Exact dimer ground states of a spin-½ chain with two dimers and a lone spin per cell

Each cell n ∈ ℤ has spins aₙ, bₙ, cₙ, dₙ and fₙ of length ½ (ħ = 1), in that order. With Tₙ = aₙ + bₙ and Uₙ = cₙ + dₙ,

H = D + λV, D = Σₙ [0.5 Tₙ² + 0.5 Uₙ²], V = Σₙ [fₙ·Tₙ₊₁ + bₙ·Uₙ + fₙ·Uₙ + bₙ₊₁·Uₙ].

Singlets on these dimers have energy 0. Bracket the range −λ₋ ≤ λ ≤ λ₊ in which no state is lower.

Bounds are rounded outwards (lower ones down, upper ones up), but values after ≈ are rounded to the nearest. Percentages come from the printed bounds.

If C is a spin, or a sum of spins, outside a dimer of total spin T, and has length at most ℓ, then −r T²/2 ≤ C·T ≤ ℓ T²/2, with r = 1 for ℓ = ½ and ℓ + 1 otherwise, the triplet being the worst case. H ≥ 0 as long as each dimer's term in D pays for its terms in λV.

For λ > 0, the terms of V, grouped by dimer, obey fₙ₋₁·Tₙ ≥ −Tₙ²/2 and (bₙ + fₙ + bₙ₊₁)·Uₙ ≥ −(5/2) Uₙ²/2, so λ₊ ≥ 2/5. H is also the sum of the translates of

0.5 T₂² + 0.36 U₁² + 0.14 U₂² + λ[f₁·T₂ + b₂·U₂ + f₁·U₁ + b₂·U₁],

which on c₁…d₂ first turns negative at |λ| = 0.5456 for total spin ½, 0.5766 for 3/2 and 1.5230 for 5/2 (and no sooner for any other), so λ₊ ≥ 0.545.

Any state with ⟨λV⟩ < 0 wins once |λ| > ⟨D⟩/|⟨V⟩|. Trial states that gained little or nothing are left out. As a product state that repeats every two cells, couple a₁ with b₁ to a singlet, so that ⟨a₁·b₁⟩ = −3/4; likewise c₁ with d₁; likewise f₁ with a₂; likewise b₂ with c₂; likewise d₂ with f₂. Per cell this has ⟨D⟩ = 3/4 and ⟨V⟩ = −9/8, so λ₊ ≤ 2/3. The best state of a finite run, with singlets and unpolarized lone spins elsewhere, gives λ₊ ≤ 0.6211 on f₁…f₂ (total spin 0), 0.6179 on a₁…b₂ (½) and 0.5572 on f₁…b₃ (0). The shares printed above for c₁…d₂ are rounded, so its optimized bound below is higher. Sharing each term among its copies in a cluster, equally or optimally, gives these lower bounds on λ₊:

best cluster tried of each length | equal shares | optimized | short of 0.5572 by | time
b₁…b₂ | 0.450 | 0.450 | 19% | 0.03 s
c₁…d₂ | 0.406 | 0.5483 | 1.6% | 0.03 s
c₁…f₂ | 0.516 | 0.5483 | 1.6% | 0.04 s
c₁…a₃ | 0.516 | 0.5483 | 1.6% | 0.06 s
c₁…b₃ | 0.424 | 0.5554 | 0.32% | 0.2 s
b₁…b₃ | 0.450 | 0.5554 | 0.32% | 0.6 s
c₁…d₃ | 0.4259 | 0.5555 | 0.31% | 3 s

So 0.5555 ≤ λ₊ ≤ 0.5572. The lower bound comes from the row c₁…d₃, and the upper from the finite run f₁…b₃, by separate certificates that are not printed.

For λ < 0, the terms of −V, grouped by dimer, obey −fₙ₋₁·Tₙ ≥ −(1/2) Tₙ²/2 and −(bₙ + fₙ + bₙ₊₁)·Uₙ ≥ −(3/2) Uₙ²/2, so λ₋ ≥ 2/3. H is also the sum of the translates of

0.2 T₁² + 0.3 T₂² + 0.5 U₁² + λ[f₁·T₂ + b₁·U₁ + f₁·U₁ + b₂·U₁],

which on a₁…b₂ first turns negative at |λ| = 2.0000 for total spin ½, 0.8475 for 3/2, 0.8624 for 5/2 and 1.0000 for 7/2, so λ₋ ≥ 0.847.

As a product state that repeats every cell, couple b₁ + c₁ (spin 1) with a₁ to total spin ½, pointing up, so that, for example, ⟨a₁·b₁⟩ = −1/2, ⟨bᶻ₁⟩ = 1/3 and ⟨aᶻ₁⟩ = −1/6; point d₁, f₁ up. Per cell this has ⟨D⟩ = 7/6 and ⟨V⟩ = 43/36, so λ₋ ≤ 42/43 ≈ 0.9767. Finite runs give λ₋ ≤ 0.9686 on a₁…b₂ (total spin 3/2), 0.9243 on f₁…b₃ (2) and 0.9112 on a₁…b₃ (3). Matrix-product states of bond dimension χ give λ₋ ≤ 1.3257/1.5351 ≤ 0.8636 (χ = 4) and 1.2613/1.4700 ≤ 0.8581 (χ = 8). The shares printed above for a₁…b₂ are rounded, so its optimized bound below is higher. Clusters give these lower bounds on λ₋:

best cluster tried of each length | equal shares | optimized | short of 0.8581 by | time
b₁…b₂ | 0.804 | 0.804 | 6.3% | 0.02 s
a₁…b₂ | 0.822 | 0.8484 | 1.1% | 0.03 s
f₁…b₃ | 0.833 | 0.8490 | 1.1% | 0.04 s
a₁…d₂ | 0.563 | 0.8507 | 0.86% | 0.08 s
c₁…b₃ | 0.701 | 0.8542 | 0.45% | 0.2 s
b₁…b₃ | 0.804 | 0.8542 | 0.45% | 0.7 s
a₁…b₃ | 0.836 | 0.8548 | 0.38% | 3 s

So 0.8548 ≤ λ₋ ≤ 0.8581. The lower bound comes from the row a₁…b₃, and the upper from the state with χ = 8, by separate certificates that are not printed.